Band minimum with Rashba spin–orbit coupling, in a square lattice with plane group p4gm

A spin-½ particle in the infinite plane has H = p² + 0.6 p₁σy − 0.6 p₂σx + V, where p₁ and p₂ are the components of −i∇ along ∇x and across it (on the side of ∇y), and

V = −C₁ − 2.5 C₂
C₁ = sin 2x sin y − sin x sin 2y
C₂ = cos 2x cos 2y

Lengths are in units of a/2π and energies of (2πħ/a)²/2m, for a square of side a. Reciprocal vectors G = (h, j) have integer entries, and |G|² = h² + j². Bound its least energy E₁ over all Bloch vectors.

Bounds are rounded outwards (lower ones down, upper ones up), and squared distances are rounded up. Percentages come from the printed numbers.

Term by term V ≥ −(1×2 + 2.5×1) = −4.5, and subdividing the cell proves V ≥ v = −2.89. First bound E₀, the least energy of p² + V, whose eigenfunction is positive and so fully symmetric.

function | t = p² | mean square
f₁ = 1 | 0 | 1
f₂ = sin 2x sin y − sin x sin 2y | 5 | 1/2
f₃ = cos 2x cos 2y | 8 | 1/4
f₄ = cos 4x + cos 4y | 16 | 1
f₅ = sin 4x sin y − sin x sin 4y | 17 | 1/2
f₆ = sin 4x sin 3y − sin 3x sin 4y | 25 | 1/2
f₇ = cos 4x cos 4y | 32 | 1/4

C₁f₁ = f₂
C₂f₁ = f₃
Vf₁ = −f₂ − 2.5 f₃
C₁f₃ = −(1/4) f₅ + (1/4) f₆
C₂f₃ = (1/4) f₁ + (1/4) f₄ + (1/4) f₇
Vf₃ = −0.625 f₁ − 0.625 f₄ + 0.25 f₅ − 0.25 f₆ − 0.625 f₇

Orthogonal to f₁ and f₃, p² + V ≥ t + v ≥ 2 − 2.89 = −0.89. So E = −0.891 is a lower bound if the Schur complement of p² + V − E on f₁ and f₃ is nonnegative. Each other function lowers that by at most the product of its couplings over t + v − E, which leaves [[a, b], [b, c]], with
a = 0.891 − 0.5/3.001 ≥ 0.7243
c = 2.22275 − 0.390625/14.001 − 0.03125/15.001 − 0.03125/23.001 − (25/256)/30.001 ≥ 2.1881
b = −0.625
As a > 0 and ac ≥ b², E₀ ≥ −0.891. From above, f₁ + u f₃ has energy (−1.25 u + 2 u²)/(1 + 0.25 u²), and u = 0.31 gives E₀ ≤ −0.190. More functions give −0.28915 ≤ E₀ ≤ −0.28914.

Without V the least energy is min [p² − 0.6 |p|] = −0.09, so E₁ ≥ −2.9800. Multiplying the minimizing spinor plane wave by that eigenfunction gives E₁ ≤ E₀ − 0.09 ≤ −0.3791. Completing squares, H = (p₁ + 0.3σy)² + (p₂ − 0.3σx)² − 0.18 + V. A gauge field, even a matrix one, can't bring the kinetic energy below that of the spinor's modulus, so this diamagnetic inequality gives E₁ ≥ E₀ − 0.18 ≥ −0.4692. Or give a share s of p² to the spin terms and the rest to V, and add the two parts' least energies. These rows include the best of s = 0.1, 0.2, …, 0.9:

s | spin part ≥ | lattice part ≥ | E₁ ≥
0.2 | −0.4500 | −0.3576 | −0.8076
0.4 | −0.2250 | −0.4666 | −0.6916
0.6 | −0.1500 | −0.6634 | −0.8134

V's symmetries, with the spin turned to match, and time reversal leave 1/8 of the zone, a triangle with corners Γ = (0, 0), X = (1/2, 0) and M = (1/2, 1/2). Keep 218 spinor waves, and use H ≥ p² − 0.6 |p| − 2.89 on the rest, with |p| ≥ |G| − max |k|, in a Schur complement at energy 0.5, to get a lower matrix. Cut the domain into cells, and let μ be the lower matrix's least eigenvalue at k, which is at most the lowest band there. For any point c, μ − |k − c|² is concave in k, so its least value at the corners bounds the whole cell. With rounded entries, eight triangles give E₁ ≥ −0.4013:

corners | μ there | c | squared distance to c | least difference
Γ, (1/4, 0), (1/8, 1/8) | −0.3057, −0.3850, −0.3733 | (0.21, 0.04) | 0.0457, 0.0032, 0.0145 | −0.3882
(1/8, 1/8), (1/4, 0), (1/4, 1/4) | −0.3733, −0.3850, −0.3844 | (0.25, 0.12) | 0.0157, 0.0144, 0.0169 | −0.4013
(1/4, 0), (3/8, 1/8), (1/4, 1/8) | −0.3850, −0.3792, −0.3868 | (0.28, 0.07) | 0.0058, 0.0121, 0.0040 | −0.3913
(1/4, 0), X, (3/8, 1/8) | −0.3850, −0.3520, −0.3792 | (0.31, 0.04) | 0.0052, 0.0377, 0.0115 | −0.3907
(1/4, 1/8), (3/8, 1/8), (1/4, 1/4) | −0.3868, −0.3792, −0.3844 | (0.28, 0.18) | 0.0040, 0.0121, 0.0058 | −0.3913
(1/4, 1/4), (3/8, 1/8), (1/2, 1/4) | −0.3844, −0.3792, −0.3268 | (0.3, 0.2) | 0.0050, 0.0113, 0.0425 | −0.3905
(1/4, 1/4), (1/2, 1/4), M | −0.3844, −0.3268, −0.2378 | (0.26, 0.25) | 0.0001, 0.0576, 0.1201 | −0.3845
(3/8, 1/8), X, (1/2, 1/4) | −0.3792, −0.3520, −0.3268 | (0.38, 0.12) | 0.0001, 0.0288, 0.0313 | −0.3808

Ritz's value at about (0.301, 0), found by the bisection below, gives E₁ ≤ −0.387335. The slack is the distance to the best upper bound, as a share of E₀ − E₁ ≈ 0.0982. Now bisect the worst cell repeatedly, each half keeping its parent's bound if that is better. Here the corner values and distances aren't rounded.

method | E₁ ≥ | slack | time
diamagnetic | −0.4692 | 83% | –
sharing, s = 0.4 | −0.6916 | 310% | –
one triangle | −0.4119 | 25% | 34 ms
eight triangles | −0.4003 | 13% | 0.4 s
30 triangles | −0.38811 | 0.79% | 1.4 s
120 triangles | −0.387353 | 0.018% | 5.6 s

So −0.387353 ≤ E₁ ≤ −0.387335. At Γ the band is at least −0.3057, so the minimum isn't there. The spin terms gain between 1.09 and 1.10 times what they do without V. At other couplings:

spin–orbit terms times | E₀ − E₁ | without V | a near-best k
0.5 | [0.0244, 0.0245] | 0.0225 | (0.15, 0.002)
1 | [0.0981, 0.0983] | 0.0900 | (0.30, 0)
1.5 | [0.2226, 0.2228] | 0.2025 | (0.45, 0)